Three proposed lower bounds for three attracting masses, 2, 3 and 9

In the 3D continuum (ħ = 1), three particles with masses 2, 3 and 9 have
H = p₁²/4 + p₂²/6 + p₃²/18 − 3/r₁₂ − 2/r₁₃ − 2/r₂₃.
E is the bottom of the spectrum at zero total momentum.
Test these claims.
(a) The local energy of exp(−1.8r₁₂ − 18r₁₃/11 − 9r₂₃/4) is at least its value for a large triangle, where the 1/r terms vanish and no cosine exceeds 1: E ≥ (−5.4 − 36/11 − 9/2 − 324/55 − 5.4 − 18/11)/4.
(b) Replace each −g/r by its tangent in r², −3g/(2d) + gr²/(2d³), with g/d³ = 2mᵢmⱼ. All six modes then have frequency √28, so E ≥ 3√28 − 1.5·(108^(1/3) + 144^(1/3) + 216^(1/3)).
(c) Give the pairs 5/14, 11/14 and 6/7 of their own relative kinetic energy, which divides their ground states by those numbers: E ≥ −5.4/(5/14) − (36/11)/(11/14) − (9/2)/(6/7).

Final and intermediate bounds are rounded outwards (lower ones down, upper ones up) unless marked otherwise, with their coefficients rounded in the safe direction. Gaps come from the printed bounds.

1. A trial state. Any state's mean energy bounds E from above. Put r₁₂ = x + y, r₁₃ = x + z, r₂₃ = y + z, with volume r₁₂r₁₃r₂₃ dx dy dz. For the weight exp(−αx − βy − γz), let Π = αβγ. In units of 1/Π³, the overlap (the integral of 1) is 2(α + β + γ)(αβ + αγ + βγ) − 4Π, and the integral of 1/r₁₂ is 2α²β² + (α + β + γ)Π. By parts, ψ = e^(−F) has ⟨p²⟩ = ⟨∇²F⟩/2. Take ψ = exp(−3r₁₂/2 − 2r₁₃ − 5r₂₃/2).
ψ² has (α, β, γ) = (7, 8, 9), Π = 504 and overlap 2·24·191 − 4·504 = 7152. 1/r₁₂ gives 2·56² + 12096 = 18368, 1/r₁₃ gives 2·63² + 12096 = 20034 and 1/r₂₃ gives 2·72² + 12096 = 22464.
Then p₁² gives (3/2)·18368 + 2·20034 = 67620, p₂² gives (3/2)·18368 + (5/2)·22464 = 83712 and p₃² gives 2·20034 + (5/2)·22464 = 96228. The kinetic energy is (1/4)·67620 + (1/6)·83712 + (1/18)·96228 = 36203 and the net attraction is 3·18368 + 2·20034 + 2·22464 = 140100.
Multiplying the exponents by λ gives ⟨H⟩ ≤ 5.0620λ² − 19.588λ. At λ ≈ 1.935, E ≤ −19.588²/(4·5.0620) ≤ −18.94.

2. A bound that holds. Each of these momenta is conjugate to its pair's separation, and is squared using p₁ + p₂ + p₃ = 0:
k₁₂ = 0.6p₁ − 0.4p₂, k₁₂² = 0.6p₁² + 0.4p₂² − 0.24p₃²
k₁₃ = 2p₁/3 − p₃/3, k₁₃² = 2p₁²/3 − 2p₂²/9 + p₃²/3
k₂₃ = 0.6p₂ − 0.4p₃, k₂₃² = −0.24p₁² + 0.6p₂² + 0.4p₃²
The kinetic energy is at least 0.28k₁₂² + 0.179k₁₃² + 0.157k₂₃², term by term:
p₁²: 0.6·0.28 + (2/3)·0.179 − 0.24·0.157 ≤ 1/4
p₂²: 0.4·0.28 − (2/9)·0.179 + 0.6·0.157 ≤ 1/6
p₃²: −0.24·0.28 + (1/3)·0.179 + 0.4·0.157 ≤ 1/18
As ak² − g/r ≥ −g²/(4a), E ≥ −(9/0.28 + 4/0.179 + 4/0.157)/4 ≥ −20.00.

3. The claims.
(a) comes to −6.53 (rounded down), and is false: the trial state lies at least 12.41 below it. Those exponents are half the cusp values, so −3/(2r₁₂) − 1/r₁₃ − 1/r₂₃ is left over and the local energy has no lower bound.
(b) comes to −8.14 (rounded down), and is false: the trial state lies at least 10.8 below it. −1/r is concave in r², so its tangents lie above it, and the number is an upper bound.
(c) comes to −24.54 (rounded down), and is sound. At zero total momentum the pairs' kinetic energies add up to the total with the weights (mᵢ + mⱼ)/14, which are 5/14, 11/14 and 6/7.

Result: −20.00 ≤ E ≤ −18.94. Relative to the trial state's total binding, 18.94, the gaps are 5.6% (shared kinetic energy) and 29.6% (claim (c)).